A ground-state bootstrap for a spin-½ chain with XX, XZ and ZX terms

Each site n ∈ ℤ has a spin ½, with Pauli matrices Xₙ, Yₙ, Zₙ, and

H = Σₙ [−XₙXₙ₊₁ + XₙZₙ₊₁ + ZₙXₙ₊₁].

Without a trial state, bound ⟨ZₙXₙ₊₁⟩ and the energy per site, e, in every translation-invariant ground state.

Bounds are rounded outwards (lower ones down, upper ones up). Widths and percentages come from the printed bounds.

A ground state is stationary and no local operator A can lower its energy, so ⟨[H, A]⟩ = 0 and ⟨A†[H, A]⟩ ≥ 0. Here

[H, Xₙ] = 2i(Xₙ₋₁Yₙ + YₙXₙ₊₁),
[H, Yₙ] = 2i(−Xₙ₋₁Xₙ − Xₙ₋₁Zₙ + Zₙ₋₁Zₙ − XₙXₙ₊₁ − ZₙXₙ₊₁ + ZₙZₙ₊₁),
[H, Zₙ] = 2i(Xₙ₋₁Yₙ − Zₙ₋₁Yₙ + YₙXₙ₊₁ − YₙZₙ₊₁).

A semidefinite program over locally translation-invariant density matrices on three spins gives only ⟨ZₙXₙ₊₁⟩ ≥ −0.708. Each line adds one equation, or the real part of one inequality, rescaled and with its strings translated to the origin. It was picked for its gain and brevity, from up to 12 violated ones tried at that step. Its value at the previous optimum and the program's new bound follow. Any last steps that gained almost nothing are left out.
- A = 2Z₁ − iY₁X₂ + iY₁Z₂: ⟨12X₁X₂ − 9X₁Z₂ − 7Z₁X₂ − 4X₁X₃ + 4X₁Z₃ + 4Z₁X₃ − 4Z₁Z₃⟩ ≥ 8 (was 5.24), and now ⟨ZₙXₙ₊₁⟩ ≥ −0.706.
- A = Y₁: ⟨2X₁X₂ + X₁Z₂ + Z₁X₂ − 2Z₁Z₂⟩ = 0 (was −1.21), and now ⟨ZₙXₙ₊₁⟩ ≥ −0.655.

Starting afresh from ⟨ZₙXₙ₊₁⟩ ≤ 0.708:
- A = X₁ − iY₁X₂: ⟨X₁X₂ − X₁Z₂ − 2Z₁X₂ − X₁X₃⟩ ≥ 1 (was −1.56), and now ⟨ZₙXₙ₊₁⟩ ≤ 0.026.
- A = 2X₁ − iY₁X₂ − iZ₁Y₂: ⟨2X₁X₂ − X₁Z₂ + Y₁Y₂ − 5Z₁X₂ − X₁X₃ − X₁Z₃ + Z₁Z₃⟩ ≥ 2 (was 0.71), and now ⟨ZₙXₙ₊₁⟩ ≤ 0.003.
- A = X₂ − 2Z₂ − 2iZ₁Y₂: ⟨12X₁X₂ − 7X₁Z₂ − 15Z₁X₂ − 4Z₁Z₂ + 4Z₁X₃ − 8Z₁Z₃⟩ ≥ 8 (was −7.46), and now ⟨ZₙXₙ₊₁⟩ ≤ −0.036.
- A = Y₁: ⟨2X₁X₂ + X₁Z₂ + Z₁X₂ − 2Z₁Z₂⟩ = 0 (was 0.89), and now ⟨ZₙXₙ₊₁⟩ ≤ −0.039.

Starting afresh from e ≤ 1.733:
- A = 2Y₂ + iX₁X₂ + iX₁Z₂: ⟨12X₁X₂ − 13X₁Z₂ − 4Y₁Y₂ − 11Z₁X₂ − 8X₁X₃ + 4X₁Z₃⟩ ≥ 8 (was −28.79), and now e ≤ 0.108.
- A = 2Z₂ + iY₁X₂ + 2iZ₁Y₂: ⟨18X₁X₂ − 5X₁Z₂ + 4Y₁Y₂ − 19Z₁X₂ + 4Z₁Z₂ + 4X₁X₃ − 4X₁Z₃ + 8Z₁X₃ − 4Z₁Z₃⟩ ≥ 8 (was −13.47), and now e ≤ −0.193.
- A = X₂ − iX₁Y₂ − iY₁Z₂: ⟨4X₁X₂ − 7X₁Z₂ + 2Y₁Y₂ − Z₁X₂ − 2Z₁X₃ + 2Z₁Z₃⟩ ≥ 2 (was −4.34), and now e ≤ −0.462.

The state may be averaged over complex conjugation and over the Pauli strings that commute with H, which settles many equations. With the remaining ones that fit the window (for single strings A within it), and the inequalities of all A on k adjacent spins, the bounds are as follows. Widths are those of e, relative to the estimate |e| ≈ 1.6776 from the trial state below.

spins | k | equations | ⟨ZₙXₙ₊₁⟩ | e | width / |e| | time
3 | 2 | 1 | −0.642 to −0.212 | −1.733 to −0.745 | 59% | 0.08 s
4 | 3 | 14 | −0.602 to −0.350 | −1.733 to −1.065 | 40% | 0.2 s
5 | 3 | 40 | −0.569 to −0.393 | −1.689 to −1.143 | 33% | 0.5 s
6 | 3 | 200 | −0.563 to −0.408 | −1.689 to −1.218 | 28% | 9 s

A matrix-product state of bond dimension 16 has ⟨ZₙXₙ₊₁⟩ = −0.5175 and proves e ≤ −1.6776. On six spins:

conditions | ⟨ZₙXₙ₊₁⟩
equations only | −0.667 to 0.667
equations, k = 1 | −0.667 to 0.667
equations, k = 2 | −0.576 to −0.274
equations, k = 3 | −0.563 to −0.408
e ≤ −1.6776 only | −0.574 to −0.487
equations, k = 3, e ≤ −1.6776 | −0.536 to −0.514

The interval from commutators, of width 0.155, is 1.8 times wider than the one from the trial energy, of width 0.087. On six spins positivity alone gives e ≥ −1.689, and commutators add nothing to these digits. Without a trial state, the best bounds are −0.563 ≤ ⟨ZₙXₙ₊₁⟩ ≤ −0.408 and −1.689 ≤ e ≤ −1.218. They come from the first table's row for six spins. The programs' certificates are not printed.